Magnetization steps of spins 3/2 on a closed ladder of 4 rungs with crossed diagonals

All 8 sites have spin s = 3/2. H = Σ J Sᵢ·Sⱼ over 20 bonds:
J = 1 on the path 1–2–…–8, 1–4, 1–5, 1–6, 1–8, 2–5, 2–6, 2–7, 3–6, 3–7, 3–8, 4–7, 4–8, 5–8
Bound the lowest energy E(S) of each total spin. With M the total Sᶻ, which M are provably the ground state's in H − hM?

Bounds on E(S) are rounded outwards (lower ones down, upper ones up). Gaps, steps and percentages come from the printed numbers.

The polarized state has E(12) = 20×2.25 = 45. A magnon Σ uᵢS⁻ᵢ lowers this by ε if εuᵢ = Σⱼ J sⱼ(uᵢ − uⱼ). Here Σⱼ J sⱼ is 7.5 on every site, which leads to ε(ε − 6)²(ε − 9)⁴(ε − 12) = 0. The largest ε is 12. With each spin split into 2s spins 1/2, magnons are bosons whose hard cores and SᶻSᶻ repulsion (J > 0) only raise the energy, so E(12 − k) ≥ 45 − 12k, and ε is the saturation field. A mode with this ε has u = 1 on {1,3,5,7} and −1 on {2,4,6,8}.

For S = 7, split H − 7.5M into solvable pieces, whose minima add up to a lower bound. S(A) sums the spins on the sites A, and a ⊗ b → c gives the sizes of two spins and of their sum. M′ is a piece's own M:
  0.25 S(1,2,5,6)² − 2M′ is least at spin 3: 0.25×12 − 2×3 = −3; likewise S(1,4,5,8)², S(2,3,6,7)² and S(3,4,7,8)²
  0.5 S(1,3,5,7)·S(2,4,6,8) − 3.5M′ is least at 6 ⊗ 6 → 6: 0.5×(−21) − 3.5×6 = −31.5
Bonds in several pieces get their full J: 2×0.5 = 1 on 1–2, 1–5 (and bonds equivalent by symmetry). The pieces' fields total 3.5 + 2×2 = 7.5 on every site. Subtract the squares' s(s+1) terms, 15. The sum is −4×3 − 31.5 − 15 = −58.5, so at M = S, E(S) ≥ −58.5 + 7.5S.

A moment bound minimizes ⟨H⟩ requiring only ⟨O†O⟩ ≥ 0 for spin polynomials O of a given degree (at degree 3, scalars and vectors on connected sites), and that S² acts as S(S+1) in the moments used. From degree 2 it also uses two facts about a sector's lowest state: ⟨[H, Sᵢ·Sⱼ×Sₖ]⟩ = 0, and ⟨[O, [H, O]]⟩ ≥ 0 for O = Σ c Sᵢ·Sⱼ. At S = 7 the sizes are 3 (<0.1 s), 22 (<0.1 s) and 102 (0.1 s) moments. Certified bounds on E(S), with the pieces retuned for each S:
S | multiplets | magnons ≥ | pieces ≥ | degree 1 ≥ | degree 2 ≥ | degree 3 ≥ | trial ≤
11 | 7 | 33.000 | 33.000 | 20.999 | 32.999 | 32.999 | 33.000
10 | 28 | 21.000 | 21.500 | 9.999 | 21.999 | 21.999 | 22.001
9 | 84 | 9.000 | 11.500 | −0.001 | 11.999 | 11.999 | 12.001
8 | 202 | −3.000 | 2.000 | −9.001 | 2.999 | 2.999 | 3.001
7 | 406 | −15.000 | −6.000 | −17.001 | −5.001 | −5.001 | −4.999
6 | 700 | −27.000 | −13.500 | −24.001 | −12.001 | −12.001 | −11.999
5 | 1044 | −39.000 | −19.500 | −30.001 | −18.001 | −18.001 | −17.999
4 | 1351 | −51.000 | −25.000 | −35.001 | −23.001 | −23.001 | −22.999
3 | 1505 | −63.000 | −29.000 | −39.001 | −27.001 | −27.001 | −26.999
2 | 1400 | −75.000 | −32.500 | −42.001 | −30.001 | −30.001 | −29.999
1 | 1000 | −87.000 | −34.500 | −44.001 | −32.001 | −32.001 | −31.999
0 | 364 | −99.000 | −36.000 | −45.001 | −33.001 | −33.001 | −32.999

Relative to the spectrum's width, about 45 + 32.999 = 77.999, the worst gaps to the trial energies are 85% for magnons (at S = 0), 3.8% for pieces (at S = 0), 15% for degree 1 (at S = 0), mere rounding for degree 2 and mere rounding for degree 3.

M = S is lowest wherever its trial energy − hS is below the lower bound − hS′ of every other spin S′. That proves these steps below saturation:
  M = 0 between h = 0 and −32.001 + 32.999 = 0.998
  M = 1 between h = −31.999 + 33.001 = 1.002 and −30.001 + 31.999 = 1.998
  M = 2 between h = −29.999 + 32.001 = 2.002 and −27.001 + 29.999 = 2.998
  M = 3 between h = −26.999 + 30.001 = 3.002 and −23.001 + 26.999 = 3.998
  M = 4 between h = −22.999 + 27.001 = 4.002 and −18.001 + 22.999 = 4.998
  M = 5 between h = −17.999 + 23.001 = 5.002 and −12.001 + 17.999 = 5.998
  M = 6 between h = −11.999 + 18.001 = 6.002 and −5.001 + 11.999 = 6.998
  M = 7 between h = −4.999 + 12.001 = 7.002 and 2.999 + 4.999 = 7.998
  M = 8 between h = 3.001 + 5.001 = 8.002 and 11.999 − 3.001 = 8.998
  M = 9 between h = 12.001 − 2.999 = 9.002 and 21.999 − 12.001 = 9.998
  M = 10 between h = 22.001 − 11.999 = 10.002 and 33 − 22.001 = 10.999
  M = 11 between h = 33 − 21.999 = 11.001 and 45 − 33 = 12
The widest of these, at 11/12 of the full M, spans 8.3% of the saturation field.